Raising a lower bound with T1 and T2 operators, a few at a time: 7 electrons in 5 orbitals of SCl at 2.30 Å

SCl, with its nuclei 2.30 Å apart along z. We keep 7 electrons in 5 atom-centred combinations of ROHF/cc-pVDZ orbitals of the doublet, and freeze the other 26. They are 1 = py(Cl), 2 = px(Cl), 3 = p(S→Cl), 4 = p(Cl→S), 5 = py(S).

Let a_p and b_p remove an up and a down electron from orbital p, and E_pq = a_p†a_q + b_p†b_q. Then H = Σ h_pq E_pq + ½ Σ (pq|rs) (E_pq E_rs − δ_qr E_ps) is defined by these rounded integrals, with h_pq = h_qp and (pq|rs) = (qp|rs) = (rs|pq). Any others are set to zero. That can drop small repulsion integrals, apart from their mean field, which we add to h. With that and the rounding, this H is only a model of the active space. Energies are in millihartree.
h11 = −2889, h22 = −2888, h33 = −2232, h44 = −3084, h55 = −1997, h15 = −45, h34 = −219
(11|11) = 527, (11|22) = 470, (11|33) = 247, (11|44) = 484, (11|55) = 213, (22|22) = 530, (22|33) = 247, (22|44) = 485, (22|55) = 210, (33|33) = 519, (33|44) = 304, (33|55) = 442, (44|44) = 586, (44|55) = 246, (55|55) = 489
(12|12) = 29, (13|13) = 2, (14|14) = 36, (23|23) = 2, (24|24) = 35, (34|34) = 11, (35|35) = 31
(11|34) = 5, (22|34) = 5, (33|15) = 2, (33|34) = 17, (44|15) = 5, (44|34) = 19, (55|15) = −3, (55|34) = 4
(13|35) = 3, (14|35) = 6, (14|45) = 3, (15|34) = 3

E₀ is the lowest energy of this finite-basis H for 7 electrons with total spin 1/2. ⟨H⟩ is linear in the moments γ_pq = ⟨E_pq⟩ and Γ(pq|rs) = ⟨E_pq E_rs⟩ − δ_qr γ_ps, the spin-free one- and two-electron reduced density matrices (RDMs). As H is real, we can take the state to be real, with γ_pq = γ_qp and Γ(pq|rs) = Γ(rs|pq) = Γ(qp|sr). Minimizing ⟨H⟩ over all values of the moments that meet a chosen set of necessary conditions is a semidefinite program, and gives a lower bound (the variational 2-RDM method, or bootstrap).

Our operators are the excitations E_pq, the triplet excitations M_pq = √6 b_p†a_q, the singlet pairs S_pq = b_q a_p + b_p a_q, the triplet pairs T_pq = √6 a_q a_p, the hole pairs S† and T†, and c_p = √2 a_p and c†. The square roots only clear fractions. Averaging a state over all directions of its spin leaves γ and Γ unchanged, so we always do so, for trial states too. Then γ and Γ determine the averages of our operators' products, through ⟨a_p†a_q⟩ = γ_pq/2, ⟨a_p†b_r†b_s a_q⟩ = [2Γ(pq|rs) + Γ(ps|rq)]/6 and ⟨a_p†a_r†a_s a_q⟩ = [Γ(pq|rs) − Γ(ps|rq)]/6, and the same with a and b exchanged.

The N-representability conditions that we impose are:
- Sum rules, two for the number of electrons and one for the total spin: Σ γ_pp = 7, Σ_r Γ(pq|rr) = 6γ_pq and Σ Γ(pq|qp) = −12.
- The square O†O has ⟨O†O⟩ ≥ 0 for every real combination O of the operators in a chosen basis, so that their moment matrix ⟨A†B⟩ is positive semidefinite. It has a block for each type of operator, and the constant 1 counts as type E. Complete blocks give the P (S, T), Q (S†, T†) and G (E, M) conditions.

For a cubic operator O, the three-body terms cancel in the anticommutator {O†, O} = O†O + OO†, which we take as its square. So ⟨{O†, O}⟩ ≥ 0 is one more condition on the same moments (Erdahl). Cubic operators in the basis get blocks of their own, with entries ⟨{A†, B}⟩. The blocks Ec and Ma hold the products E_pq c_r (spin 1/2) and M_pq a_r (spin 3/2), and if complete they give the T2 condition. Sc and Ta hold S_pq c_r (spin 1/2) and T_pq a_r (spin 3/2), and give T1. Not all are independent, as S_pq c_r + S_qr c_p + S_rp c_q = 0. As in the T2′ condition, block Ec can also take linear operators L′ and L″, through ⟨(O + L′)†(O + L′) + (O + L″)(O + L″)†⟩ ≥ 0. We still write this as ⟨{O†, O}⟩, counting L′ and L″ among O's terms and marking them, as in c1′ and c1″.

This H is small enough to diagonalize, so we do that first. To make a trial state, we take the main kets of the exact lowest state, and optimize and round their amplitudes. This trial state, which we don't normalize, gives an upper bound. In its kets, pq creates the singlet pair a_p†b_q† + a_q†b_p†, pp creates a_p†b_p†, and a lone p creates a_p†.
ψ = 200|11 22 34 5⟩ + 173|11 22 44 5⟩ + 107|11 22 33 5⟩ − 61|22 44 55 1⟩ − 35|22 34 55 1⟩ + 20|11 22 35 4⟩ − 12|22 33 55 1⟩ − 6|11 33 44 5⟩ − 6|22 33 44 5⟩ + 5|22 33 44 1⟩
Its energy is U ≈ −11574.481, and its correlation energy, counted from the determinant of its most occupied natural orbitals, is 24. The orbitals hold 1.95, 2.00, 0.82, 1.18 and 1.05 electrons. By the gap we mean U minus the lower bound, and by a gain or loss a rise or fall of the lower bound. We also use E₀ to judge our progress and decide when to stop.

We start with every linear and quadratic operator in the basis. The bound is then −11576.510.

At each step we look for single operators or small groups that would rule out the current minimizer, and shortlist them, mainly by cheap estimates that use ψ. We try each candidate by solving again, and keep the one that raises the bound most per operator. Those that we show or work through are picked afterwards: the winner, and a sample that favours large gains and violations. Choices are made before rounding, and ties or very near ties are broken arbitrarily. Gains, losses and computed bounds follow from the rounded gaps, so a very small gain or loss shows as zero. Moments, matrix entries, weights and other diagnostics are each rounded from unrounded values, so they can disagree in the last digits, or show as zero when small. Numbers are computed in floating point unless they are called proved. Proved bounds are rounded outwards, and the windows between them come from the printed numbers, as do percentages. By the minimizer we mean the optimal moments, taken near their analytic centre if they aren't unique.

The dual solution is a certificate: it writes ⟨H⟩ as the bound plus nonnegative terms, such as weighted squares. A term's slack is its value in ψ, so the slacks add up to the gap and show where the bound, or ψ, falls short. In a tight certificate, an operator's square can therefore have a large weight only if the operator nearly annihilates ψ. A certificate's split into squares isn't unique, so squares that we quote in different places can come from different splits. If a square averages to −v at the minimizer, forcing it up to zero should raise the bound by about kv²/2, where k is its stiffness. A new operator often gains more than that, since it allows other squares too. One extra solve gives the stiffness of every square: 1/k = gᵀ(∇²Φ)⁻¹g, where g is the gradient of that average with respect to the independent moments, and Φ = −μ Σ log det is the interior-point solver's barrier, summed over the blocks and scalar inequalities, at the central path's point with μ = gap/200.

Step 1. The gap is 2.029. We try 21 candidates, and show 6.
Slack in each block or other part of the certificate, leaving out any that rounds to zero: E 0.74, M 0.21, S 0.12, S† 0.43, T† 0.53.
add | lowest eigenvector of the enlarged matrix | eigenvalue −v | eigenvector's square in ψ | k | kv²/2 | gain
E53c4, E54c3 | 0.9 E53c4 − 0.5 E54c3 | −0.045 | 0.015 | 1100 | 1.1 | 0.706
M43a4, M53a5 | M43a4 + 0.1 M53a5 | −0.018 | 0.012 | 3300 | 0.53 | 0.510
M53a4 | M53a4 | −0.0037 | 0.0030 | 1500 | 0.010 | 0.012
S33c4, S55c4 | S33c4 + 0.1 S55c4 | −0.0013 | 0.0067 | 1100 | 0.001 | 0.002
S34c5, S35c4 | 0.9 S35c4 + 0.3 S34c5 | −0.018 | 0.0081 | 3700 | 0.60 | 0.504
S35c4, S45c3 | 0.9 S35c4 − 0.5 S45c3 | −0.038 | 0.014 | 790 | 0.57 | 0.504
We keep E53c4 and E54c3. To see why E53c4 and E54c3 go together, note that E53c4|11 22 34 5⟩ = E54c3|11 22 34 5⟩ and E53c4|11 22 35 4⟩ = −2 E54c3|11 22 34 5⟩. In ψ, |11 22 34 5⟩ and |11 22 35 4⟩ have amplitudes 200 and 20, so they cancel in E53c4 − 0.8 E54c3. Its square averages to 0.010 in ψ, against 0.45 for E53c4 alone. The new certificate has E54c3 in the square of E53c4 − 0.62 E54c3, with weight 16, and its cross terms with E54c3 supply 20 of the coefficient 31 of Γ(35|53) in ⟨H⟩.

Step 2. The gap is 1.323. We try 38 candidates, and show 9.
Terms with most slack, taking at most one from each block: the square of T34† − 0.11 T15† with weight 44 has 0.41; the square of E53c4 − 0.62 E54c3 with weight 16 has 0.25; the square of S55 + 0.81 S33 − 0.56 S34 − 0.4 S15 + … with weight 5.1 has 0.13.
(a) The minimizer has Γ(45|54) = −0.48 (−0.53 in ψ; coefficient 0 in ⟨H⟩). For A = M44a5 and B = M33a5,
⟨{A†, A}⟩ = 3γ44 − 3Γ(44|44) − Γ(44|55) − 2Γ(45|54) = 1.554
⟨{A†, B}⟩ = −Γ(33|44) − 2Γ(34|43) = −1.844, ⟨{B†, B}⟩ = 3γ33 − 3Γ(33|33) − Γ(33|55) − 2Γ(35|53) = 2.144
So O = A + 0.9B has ⟨{O†, O}⟩ = −0.029, against 0.0006 in ψ.
Adding M33a5 and M44a5 would give the enlarged matrix the lowest eigenvalue −0.018, whose eigenvector's square has stiffness 1500, which suggests a gain of 0.24. They gain 0.236, though neither helps alone.
(b) The minimizer has Γ(45|54) = −0.48 (−0.53 in ψ; coefficient 0 in ⟨H⟩). For A = M53a4,
⟨{A†, A}⟩ = 3γ55 + Γ(33|44) − 2Γ(33|55) − Γ(34|43) − Γ(35|53) − 2Γ(44|55) − Γ(45|54) = −0.010
So O = A has ⟨{O†, O}⟩ = −0.010, against 0.0030 in ψ.
Adding M53a4 would give eigenvalue −0.010 and stiffness 2200, so we expect 0.11. It gains 0.115.
(c) The minimizer has Γ(35|53) = −0.55 (−0.51 in ψ; coefficient 31 in ⟨H⟩, counting every term with this moment). For A = E53c4, B = E54c3 and C = E13c4,
⟨{A†, A}⟩ = 2γ55 + Γ(33|44) + 2Γ(35|53) − Γ(44|55) = 0.3642
⟨{A†, B}⟩ = −γ55 + Γ(34|43) − Γ(35|53) − Γ(45|54) = 0.5840, ⟨{B†, B}⟩ = 2γ55 + Γ(33|44) − Γ(33|55) + 2Γ(45|54) = 0.9364
⟨{A†, C}⟩ = 2γ15 + 2Γ(13|35) − Γ(15|44) = 0.036, ⟨{B†, C}⟩ = −γ15 − Γ(13|35) − Γ(14|45) = 0.001, ⟨{C†, C}⟩ = 2γ11 − Γ(11|44) + 2Γ(13|31) + Γ(33|44) = 0.62
So O = A − 0.62B − 0.06C has ⟨{O†, O}⟩ = −0.0020, against 0.016 in ψ.
Adding E13c4 would give eigenvalue −0.0015 and stiffness 34000, so we expect 0.038. It gains 0.029.
Gains from other candidates: E14c3 → 0.013; E14c4 → 0.024; E35c4 → 0.013; E41c4 → 0.023; M43a4 and M53a5 → 0.096; S15c3 and S55c4 → 0.105.
We keep M33a5 and M44a5. Note that M44a5|11 22 34 5⟩ = −M33a5|11 22 34 5⟩ and M44a5|11 22 35 4⟩ = M33a5|11 22 34 5⟩. In ψ, |11 22 34 5⟩ and |11 22 35 4⟩ have amplitudes 200 and 20, so they cancel in M44a5 + 0.9 M33a5. Its square averages to 0.001 in ψ, against 1.7 for M44a5 alone. The new certificate has M33a5 in the square of M44a5 + 0.86 M33a5, with weight 13.

Step 3. The gap is 1.087. We try 41 candidates, and show 7.
The off-diagonal moments that lower the minimizer's energy most, relative to ψ, are Γ(35|53) = −0.543 (−0.510 in ψ; coefficient 31 in ⟨H⟩), γ15 = 0.218 (0.208 in ψ; coefficient −90 in ⟨H⟩) and Γ(24|42) = −1.190 (−1.183 in ψ; coefficient 35 in ⟨H⟩).
The minimizer has γ33 = 0.825 (0.818 in ψ) and γ44 = 1.191 (1.184 in ψ). For A = S33c4, B = S44c3 and C = S15c3,
⟨{A†, A}⟩ = 8 − 8γ33 − 4γ44 + 4Γ(33|33) + 4Γ(33|44) = −0.002
⟨{A†, B}⟩ = 4γ34 − 4Γ(33|34) − 4Γ(34|44) = −0.023, ⟨{B†, B}⟩ = 8 − 4γ33 − 8γ44 + 4Γ(33|44) + 4Γ(44|44) = 0.03
⟨{A†, C}⟩ = −2Γ(13|54) − 2Γ(14|53) = −0.07, ⟨{B†, C}⟩ = 4Γ(14|54) = −0.04, ⟨{C†, C}⟩ = 4 − 2γ11 − 2γ33 − 2γ55 + Γ(11|33) + 2Γ(11|55) + 2Γ(15|51) + Γ(33|55) = 0.84
So O = A + 0.6B + 0.1C has ⟨{O†, O}⟩ = −0.029, against 0.0068 in ψ.
Adding S15c3, S33c4 and S44c3 would give eigenvalue −0.021 and stiffness 1000, so we expect 0.22. They gain 0.165, and separately they gain 0.000, 0.002 and 0.000.
Other candidates:
add | eigenvector | −v | in ψ | k | kv²/2 | gain
E13c3 | 0.8 E53c4 − 0.5 E54c3 + 0.05 E13c3 | −0.0011 | 0.0082 | 36000 | 0.022 | 0.023
E14c4 | 0.8 E53c4 − 0.5 E54c3 + 0.07 E14c4 | −0.0011 | 0.0083 | 32000 | 0.019 | 0.020
E54c4 | 0.8 E53c4 − 0.5 E54c3 + 0.05 E54c4 | −0.00074 | 0.0086 | 18000 | 0.005 | 0.009
M13a4 | 0.7 M44a5 + 0.6 M33a5 − 0.4 M13a4 | −0.0020 | 0.0038 | 14000 | 0.028 | 0.037
S11c5, S55c1 | S55c1 + 0.2 S11c5 | −0.023 | 0.025 | 1100 | 0.29 | 0.146
S33c4 | S33c4 | −0.0019 | 0.0064 | 1400 | 0.003 | 0.002
We keep S11c5 and S55c1. Note that S55c1|22 34 55 1⟩ = S11c5|11 22 34 5⟩. These kets have amplitudes −35 and 200 in ψ, so they cancel in S55c1 + 0.17 S11c5. Its square averages to 0.036 in ψ, against 0.21 for S55c1 alone. The new certificate has S11c5 in the square of S55c1 + 0.23 S11c5, with weight 8.3.

Step 4. The gap is 0.941. We try 49 candidates, and show 6.
Slack by part: E 0.13, M 0.04, S 0.05, S† 0.08, T† 0.26, Ec 0.13, Ma 0.02, Sc 0.23.
Terms with most slack: the square of S55c1 + 0.23 S11c5 with weight 8.3 has 0.22; the square of T34† − 0.13 T15† with weight 23 has 0.22.
Gains from some candidates: E41c4 → 0.022; c1″ → 0.009; M13a4 → 0.043; M13a4 and M53a4 → 0.061; S33c1 → 0.013; S44c5 → 0.006.
A larger group can help where its members can't. So when progress is slow, we may also add many of a block's operators at once, and repeatedly drop those that the certificate needs least. Of the groups along the way that are small enough for one step (never over 14) and keep over 15% of the gain that the pruning starts with, we take the one that gains most per operator. Blocks that are hardly violated or lack fewer than four operators are left out. A dash means that the operators added gain too little to be worth pruning, or that pruning left no such group. In block Ec the pruning starts from only 64 of the missing operators.
block | lowest eigenvalue if complete | missing operators | gain from all | group left by pruning | its gain | per operator
Ec | −0.021 | 133 | 0.906 | – | – | –
Ma | −0.010 | 48 | 0.286 | M11a3, M11a4, M33a4, M43a4, M51a3, M51a4, M53a5 | 0.161 | 0.023
Sc | −0.020 | 48 | 0.572 | S11c3, S15c3, S22c3, S33c4, S35c1, S35c4, S44c3, S45c3, S55c4 | 0.430 | 0.048
We keep S11c3, S15c3, S22c3, S33c4, S35c1, S35c4, S44c3, S45c3 and S55c4.

Step 5. The gap is 0.511. We try 50 candidates, and show 10.
Terms with most slack: the square of E33 + 0.9 E55 + 0.75 E43 − 1.11 + … with weight 105 has 0.10; the square of S35c4 − 0.71 S45c3 − 0.31 S55c1 − 0.07 S11c5 with weight 10 has 0.08.
The minimizer has Γ(15|55) = 0.218 (0.208 in ψ; coefficient −6 in ⟨H⟩) and γ44 = 1.190 (1.184 in ψ). For A = S55c3, B = S33c4, C = S44c3 and D = S15c3,
⟨{A†, A}⟩ = 8 − 4γ33 − 8γ55 + 4Γ(33|55) + 4Γ(55|55) = 0.0912
⟨{A†, B}⟩ = −4Γ(35|45) = −0.0099, ⟨{B†, B}⟩ = 8 − 8γ33 − 4γ44 + 4Γ(33|33) + 4Γ(33|44) = 0.014
⟨{A†, C}⟩ = 4Γ(45|45) = 0.0025, ⟨{B†, C}⟩ = 4γ34 − 4Γ(33|34) − 4Γ(34|44) = −0.0065, ⟨{C†, C}⟩ = 8 − 4γ33 − 8γ44 + 4Γ(33|44) + 4Γ(44|44) = 0.026
⟨{A†, D}⟩ = −4γ15 + 2Γ(15|33) + 4Γ(15|55) = 0.2689, ⟨{B†, D}⟩ = −2Γ(13|54) − 2Γ(14|53) = −0.051, ⟨{C†, D}⟩ = 4Γ(14|54) = −0.022, ⟨{D†, D}⟩ = 4 − 2γ11 − 2γ33 − 2γ55 + Γ(11|33) + 2Γ(11|55) + 2Γ(15|51) + Γ(33|55) = 0.832
So O = A − 0.7B − 0.5C − 0.4D has ⟨{O†, O}⟩ = −0.0080, against 0.0064 in ψ.
Adding S55c3 would give eigenvalue −0.0065 and stiffness 340, so we expect 0.007. It gains 0.017.
Other candidates:
add | eigenvector | −v | in ψ | k | kv²/2 | gain
E14c4 | 0.8 E53c4 − 0.6 E54c3 + 0.07 E14c4 | −0.00094 | 0.0043 | 32000 | 0.014 | 0.012
E31c4, E34c1 | 0.8 E53c4 − 0.6 E54c3 + 0.04 E31c4 + 0.02 E34c1 | −0.0014 | 0.0038 | 22000 | 0.022 | 0.019
E41c4 | 0.8 E53c4 − 0.6 E54c3 − 0.015 E41c4 | −0.00041 | 0.0040 | 53000 | 0.004 | 0.006
M41a3 | 0.7 M44a5 + 0.7 M33a5 + 0.024 M41a3 | −0.00036 | 0.00052 | 220000 | 0.014 | 0.010
S14c3 | 0.8 S35c4 − 0.6 S45c3 − 0.2 S55c1 − 0.019 S14c3 + … | −0.00022 | 0.0046 | 66000 | 0.002 | 0.003
S14c5 | 0.8 S55c4 + 0.4 S35c1 − 0.3 S15c3 + 0.2 S14c5 + … | −0.0072 | 0.0048 | 720 | 0.019 | 0.031
S15c4 | 0.8 S55c4 − 0.3 S15c3 − 0.3 S33c4 − 0.2 S15c4 + … | −0.0038 | 0.0040 | 890 | 0.006 | 0.025
S33c1, S33c5, S34c1 | 0.7 S35c4 + 0.4 S33c1 − 0.4 S45c3 − 0.3 S55c1 + … | −0.0077 | 0.0059 | 880 | 0.026 | 0.042
S44c1 | 0.8 S35c4 − 0.6 S45c3 − 0.2 S55c1 + 0.016 S44c1 + … | −0.00056 | 0.0048 | 56000 | 0.009 | 0.009
We keep S14c5, which takes three electrons from py(Cl), p(Cl→S) and py(S).

Step 6. The gap is 0.480. We try 49 candidates, and show 13.
Slack by part: E 0.122, M 0.020, S† 0.086, T† 0.078, Ec 0.052, Ma 0.013, Sc 0.109.
(a) The minimizer has Γ(35|53) = −0.518 (−0.510 in ψ; coefficient 31 in ⟨H⟩) and γ44 = 1.189 (1.184 in ψ). For A = S35c4, B = S45c3 and C = S33c5,
⟨{A†, A}⟩ = 4 − 2γ33 − 2γ44 − 2γ55 + Γ(33|44) + 2Γ(33|55) + 2Γ(35|53) + Γ(44|55) = 0.4296
⟨{A†, B}⟩ = −2 + γ33 + γ44 + γ55 − Γ(33|55) + Γ(34|43) − Γ(35|53) − Γ(44|55) − Γ(45|54) = 0.6006, ⟨{B†, B}⟩ = 4 − 2γ33 − 2γ44 − 2γ55 + Γ(33|44) + Γ(33|55) + 2Γ(44|55) + 2Γ(45|54) = 0.8408
⟨{A†, C}⟩ = 2γ34 − 2Γ(33|34) + 2Γ(35|54) = 0.121, ⟨{B†, C}⟩ = 2γ34 − 2Γ(33|34) − 2Γ(34|55) − 2Γ(35|54) = 0.268, ⟨{C†, C}⟩ = 8 − 8γ33 − 4γ55 + 4Γ(33|33) + 4Γ(33|55) = 1.38
So O = A − 0.73B + 0.05C has ⟨{O†, O}⟩ = −0.0032, against 0.0072 in ψ.
Adding S33c5 would give eigenvalue −0.0029 and stiffness 10000, so we expect 0.042. It gains 0.040.
(b) The minimizer has Γ(44|44) = 0.569 (0.560 in ψ) and Γ(33|44) = 0.637 (0.627 in ψ). For A = M44a5, B = M33a5 and C = M43a5,
⟨{A†, A}⟩ = 3γ44 − 3Γ(44|44) − Γ(44|55) − 2Γ(45|54) = 1.6480
⟨{A†, B}⟩ = −Γ(33|44) − 2Γ(34|43) = −1.84527, ⟨{B†, B}⟩ = 3γ33 − 3Γ(33|33) − Γ(33|55) − 2Γ(35|53) = 2.0662
⟨{A†, C}⟩ = −3Γ(34|44) + Γ(34|55) − Γ(35|54) = −0.258, ⟨{B†, C}⟩ = 3γ34 − 3Γ(33|34) − 2Γ(34|55) − Γ(35|54) = 0.329, ⟨{C†, C}⟩ = 3γ44 − 2Γ(33|44) + Γ(33|55) − Γ(34|43) − Γ(35|53) − 2Γ(44|55) − Γ(45|54) = 1.03
So O = A + 0.9B − 0.04C has ⟨{O†, O}⟩ = −0.0013, against 0.0021 in ψ.
Adding M43a5 would give eigenvalue −0.00074 and stiffness 78000, so we expect 0.021. It gains 0.019.
Gains from other candidates: E13c4 → 0.004; E14c3 → 0.004; E14c4 and E54c4 → 0.042; E41c4 → 0.006; E53c3 and E54c4 → 0.046; S13c4 → 0.009; S13c4, S33c5 and S44c5 → 0.064; S33c5 and S44c5 → 0.050; S34c1 → 0.006; S44c5 → 0.011; S55c3 → 0.008.
We keep S33c5, which takes three electrons from p(S→Cl) and py(S).

Step 7. The gap is 0.440. We try 46 candidates, and show 9.
The minimizer has Γ(35|53) = −0.517 (−0.510 in ψ; coefficient 31 in ⟨H⟩) and Γ(44|55) = 1.274 (1.265 in ψ). For A = E53c4, B = E54c3 and C = E31c4,
⟨{A†, A}⟩ = 2γ55 + Γ(33|44) + 2Γ(35|53) − Γ(44|55) = 0.43086
⟨{A†, B}⟩ = −γ55 + Γ(34|43) − Γ(35|53) − Γ(45|54) = 0.60070, ⟨{B†, B}⟩ = 2γ55 + Γ(33|44) − Γ(33|55) + 2Γ(45|54) = 0.8375
⟨{A†, C}⟩ = 2Γ(13|53) = −0.026, ⟨{B†, C}⟩ = −Γ(13|53) = 0.013, ⟨{C†, C}⟩ = 2γ33 + Γ(11|44) + 2Γ(13|31) − Γ(33|44) = 1.67
So O = A − 0.72B + 0.02C has ⟨{O†, O}⟩ = −0.00073, against 0.0057 in ψ.
Adding E31c4 would give eigenvalue −0.00051 and stiffness 38000, so we expect 0.005. It gains 0.005.
Other candidates:
add | eigenvector | −v | in ψ | k | kv²/2 | gain
E33c5, E35c3, E44c5, E45c3, E45c4 | 0.7 E35c3 + 0.5 E45c4 + 0.3 E33c5 + 0.3 E44c5 + … | −0.0028 | 0.00073 | 41000 | 0.16 | 0.112
E33c5, E35c3, E44c5, E45c4 | 0.7 E35c3 + 0.5 E45c4 + 0.3 E33c5 + 0.3 E53c4 + … | −0.0025 | 0.00059 | 33000 | 0.10 | 0.087
M13a4 | 0.7 M44a5 + 0.7 M33a5 − 0.2 M13a4 | −0.00035 | 0.00065 | 140000 | 0.009 | 0.010
M31a4 | 0.7 M44a5 + 0.7 M33a5 − 0.014 M31a4 | −0.00031 | 0.00043 | 280000 | 0.013 | 0.010
S33c1 | 0.8 S35c4 − 0.6 S45c3 − 0.1 S55c1 + 0.04 S33c1 + … | −0.0011 | 0.0044 | 30000 | 0.018 | 0.017
S34c1 | 0.8 S35c4 − 0.6 S45c3 − 0.2 S55c1 + 0.011 S34c1 + … | −0.00031 | 0.0042 | 91000 | 0.004 | 0.006
S44c1 | 0.8 S35c4 − 0.6 S45c3 − 0.2 S55c1 + 0.02 S44c1 + … | −0.00086 | 0.0044 | 51000 | 0.019 | 0.015
S44c5 | 0.6 S45c3 − 0.6 S35c4 − 0.3 S33c5 + 0.3 S44c5 + … | −0.015 | 0.015 | 49 | 0.006 | 0.010
We keep E33c5, E35c3, E44c5, E45c3 and E45c4. Note that E45c4|11 22 44 5⟩ = −0.5 E44c5|11 22 44 5⟩. So this ket of ψ is annihilated by E45c4 + 0.5 E44c5. Its square averages to 1.1 in ψ, against 2.0 for E45c4 alone. The new certificate has E44c5 in the square of E35c3 + 0.81 E45c4 + 0.5 E33c5 + 0.41 E44c5 + …, with weight 27.

Step 8. The gap is 0.328. We try 45 candidates, and show 7.
Slack by part: E 0.107, S† 0.060, T† 0.041, Ec 0.038, Ma 0.009, Sc 0.073.
Terms with most slack: the square of E33 + 0.93 E55 + 0.78 E43 − 1.09 + … with weight 95 has 0.10; the square of S44† + 0.97 S34† + 0.45 S33† + 0.26 S22† + … with weight 44 has 0.05.
Gains from some candidates: E13c4, E14c3, E53c3 and E54c4 → 0.049; M41a3 and M43a5 → 0.009; S11c4 → 0.009; S13c4, S14c3 and S44c5 → 0.013; S44c5 → 0.007; S45c1 and S55c3 → 0.018; S55c3 → 0.011.
We again add many operators at once and prune them. In block Ec the pruning starts from only 64 of the missing operators.
block | lowest eigenvalue if complete | missing operators | gain from all | group left by pruning | its gain | per operator
Ec | −0.016 | 128 | 0.298 | E13c3, E13c4, E25c2, E53c3, E54c4 | 0.044 | 0.0088
Ma | −0.012 | 48 | 0.040 | M13a4, M43a5 | 0.010 | 0.0050
Sc | −0.023 | 37 | 0.035 | S45c1, S55c3 | 0.018 | 0.0090
We keep E13c4, E14c3, E53c3 and E54c4.

Step 9. The gap is 0.279. We try 46 candidates, and show 10.
(a) The minimizer has Γ(44|44) = 0.564 (0.560 in ψ) and Γ(33|44) = 0.632 (0.627 in ψ). For A = M44a5, B = M33a5 and C = M41a3,
⟨{A†, A}⟩ = 3γ44 − 3Γ(44|44) − Γ(44|55) − 2Γ(45|54) = 1.65769
⟨{A†, B}⟩ = −Γ(33|44) − 2Γ(34|43) = −1.84698, ⟨{B†, B}⟩ = 3γ33 − 3Γ(33|33) − Γ(33|55) − 2Γ(35|53) = 2.05788
⟨{A†, C}⟩ = Γ(14|35) − Γ(15|34) = −0.3785, ⟨{B†, C}⟩ = Γ(14|35) + 2Γ(15|34) = 0.403, ⟨{C†, C}⟩ = 3γ44 + Γ(11|33) − 2Γ(11|44) − Γ(13|31) − Γ(14|41) − 2Γ(33|44) − Γ(34|43) = 0.69
So O = A + 0.89B + 0.03C has ⟨{O†, O}⟩ = −0.00046, against 0.00075 in ψ.
Adding M41a3 would give eigenvalue −0.00025 and stiffness 280000, so we expect 0.009. It gains 0.006.
(b) The minimizer has Γ(15|55) = 0.213 (0.208 in ψ; coefficient −6 in ⟨H⟩). For A = S55c3, B = S33c4, C = S44c3 and D = S15c3,
⟨{A†, A}⟩ = 8 − 4γ33 − 8γ55 + 4Γ(33|55) + 4Γ(55|55) = 0.0896
⟨{A†, B}⟩ = −4Γ(35|45) = −0.0078, ⟨{B†, B}⟩ = 8 − 8γ33 − 4γ44 + 4Γ(33|33) + 4Γ(33|44) = 0.0077
⟨{A†, C}⟩ = 4Γ(45|45) = 0.0015, ⟨{B†, C}⟩ = 4γ34 − 4Γ(33|34) − 4Γ(34|44) = −0.0002, ⟨{C†, C}⟩ = 8 − 4γ33 − 8γ44 + 4Γ(33|44) + 4Γ(44|44) = 0.0111
⟨{A†, D}⟩ = −4γ15 + 2Γ(15|33) + 4Γ(15|55) = 0.2635, ⟨{B†, D}⟩ = −2Γ(13|54) − 2Γ(14|53) = −0.0392, ⟨{C†, D}⟩ = 4Γ(14|54) = −0.0163, ⟨{D†, D}⟩ = 4 − 2γ11 − 2γ33 − 2γ55 + Γ(11|33) + 2Γ(11|55) + 2Γ(15|51) + Γ(33|55) = 0.819
So O = A − 0.7B − 0.6C − 0.4D has ⟨{O†, O}⟩ = −0.0032, against 0.0063 in ψ.
Adding S55c3 would give eigenvalue −0.0037 and stiffness 770, so we expect 0.005. It gains 0.017.
Gains from other candidates: E14c4 → 0.010; E31c3 → 0.009; E31c4 → 0.006; E41c3 and E43c1 → 0.019; M31a3 → 0.002; M31a3 and M31a4 → 0.007; S11c4 → 0.007; S15c4 → 0.002.
We keep S55c3, which takes three electrons from p(S→Cl) and py(S). The new certificate has S55c3 in the square of S33c4 + 0.53 S44c3 + 0.51 S55c4 − 0.19 S55c3 − 0.16 S15c3 + …, with weight 16, and its cross terms with S55c3 supply 2.0 of the coefficient 4 of Γ(15|33) in ⟨H⟩.

Step 10. The gap is 0.262. We try 45 candidates, and show 9.
add | eigenvector | −v | in ψ | k | kv²/2 | gain
E13c3 | 0.6 E35c3 + 0.5 E45c4 + 0.3 E13c4 + 0.2 E13c3 + … | −0.00011 | 0.00092 | 150000 | 0.001 | 0.004
E14c4 | 0.6 E14c4 + 0.5 E53c4 − 0.3 E54c3 + 0.3 E14c3 + … | −0.0021 | 0.0018 | 2800 | 0.006 | 0.015
E31c3 | 0.5 E13c4 − 0.5 E14c3 + 0.4 E53c3 + 0.03 E31c3 + … | −0.0010 | 0.0010 | 22000 | 0.011 | 0.010
E43c5 | 0.5 E13c4 − 0.5 E14c3 − 0.5 E54c4 − 0.01 E43c5 + … | −0.000060 | 0.0013 | 39000 | <0.001 | 0.001
M31a3, M41a4 | 0.7 M44a5 + 0.7 M33a5 + 0.1 M41a4 + 0.09 M31a3 | −0.00056 | 0.00043 | 47000 | 0.007 | 0.012
M41a3 | 0.7 M44a5 + 0.7 M33a5 + 0.021 M41a3 | −0.00026 | 0.00037 | 280000 | 0.009 | 0.007
M53a4 | 0.7 M44a5 + 0.7 M33a5 − 0.2 M53a4 | −0.00010 | 0.00023 | 410000 | 0.002 | 0.003
S15c4 | 0.8 S55c3 − 0.4 S15c3 + 0.2 S44c3 + 0.2 S15c4 + … | −0.0010 | 0.00033 | 950 | <0.001 | 0.001
S45c1 | 0.8 S55c3 − 0.4 S15c3 + 0.2 S44c3 − 0.2 S45c1 + … | −0.0010 | 0.00034 | 1000 | 0.001 | 0.001
We keep E14c4, which takes two electrons from p(Cl→S) and puts one into py(Cl). The new certificate has E14c4 in the square of E35c3 + 0.81 E45c4 + 0.5 E33c5 + 0.41 E53c4 + 0.33 E14c4 − 0.23 E54c3 + …, with weight 23, and its cross terms with E14c4 supply 10 of the coefficient 12 of Γ(14|35) in ⟨H⟩.

With 28 operators added, the bound is −11574.728 and the gap is 0.247. We stop here to keep the program small.

To judge what completing one block would gain, we can add up kv²/2 over the negative eigenvectors that it would have at the last minimizer:
block | lowest eigenvalue | Σ kv²/2 | gain
Ec | −0.0065 | 0.14 | 0.217
Ma | −0.00079 | 0.007 | 0.017
Sc | −0.00035 | <0.001 | 0.003
Ta | 0.0033 | 0 | 0.000
Completing every cubic block would leave a gap of 0.029.

The sum-of-squares certificate for the conditions that we chose, rounded to rational numbers and verified in exact arithmetic, proves E₀ ≥ −11574.728. These are some of its main squares:
weight | operator | slack
98 | E33 + 0.87 E55 + 0.77 E43 − 1.01 + … | 0.093
48 | S44† + 0.98 S34† + 0.45 S33† + 0.08 S55† + … | 0.036
24 | E35c3 + 0.81 E45c4 + 0.5 E33c5 + 0.41 E53c4 + … | 0.028
18 | S55c4 − 0.51 S15c3 + 0.23 S44c3 + 0.17 S33c4 + … | 0.013
14 | M44a5 + 0.9 M33a5 | 0.009
2.9 | E14c3 − E13c4 + 0.92 E54c4 − 0.88 E53c3 + … | 0.016
Note that (E14c3)†|11 22 34 5⟩ = (E13c4)†|11 22 34 5⟩ and (E14c3)†|11 22 35 4⟩ = −(E13c4)†|11 22 34 5⟩. In ψ, |11 22 34 5⟩ and |11 22 35 4⟩ have amplitudes 200 and 20, so they cancel in the adjoint of E14c3 − 0.9 E13c4. Its square averages to 0.029 in ψ, against 0.63 for E14c3 alone.

With the trial state, we have proved −11574.728 ≤ E₀ ≤ −11574.480, a window of 0.248, or 1.0% of ψ's correlation energy. Our earlier diagonalization gave E₀ ≈ −11574.491, so the lower bound is off by 0.237 and the upper by 0.011.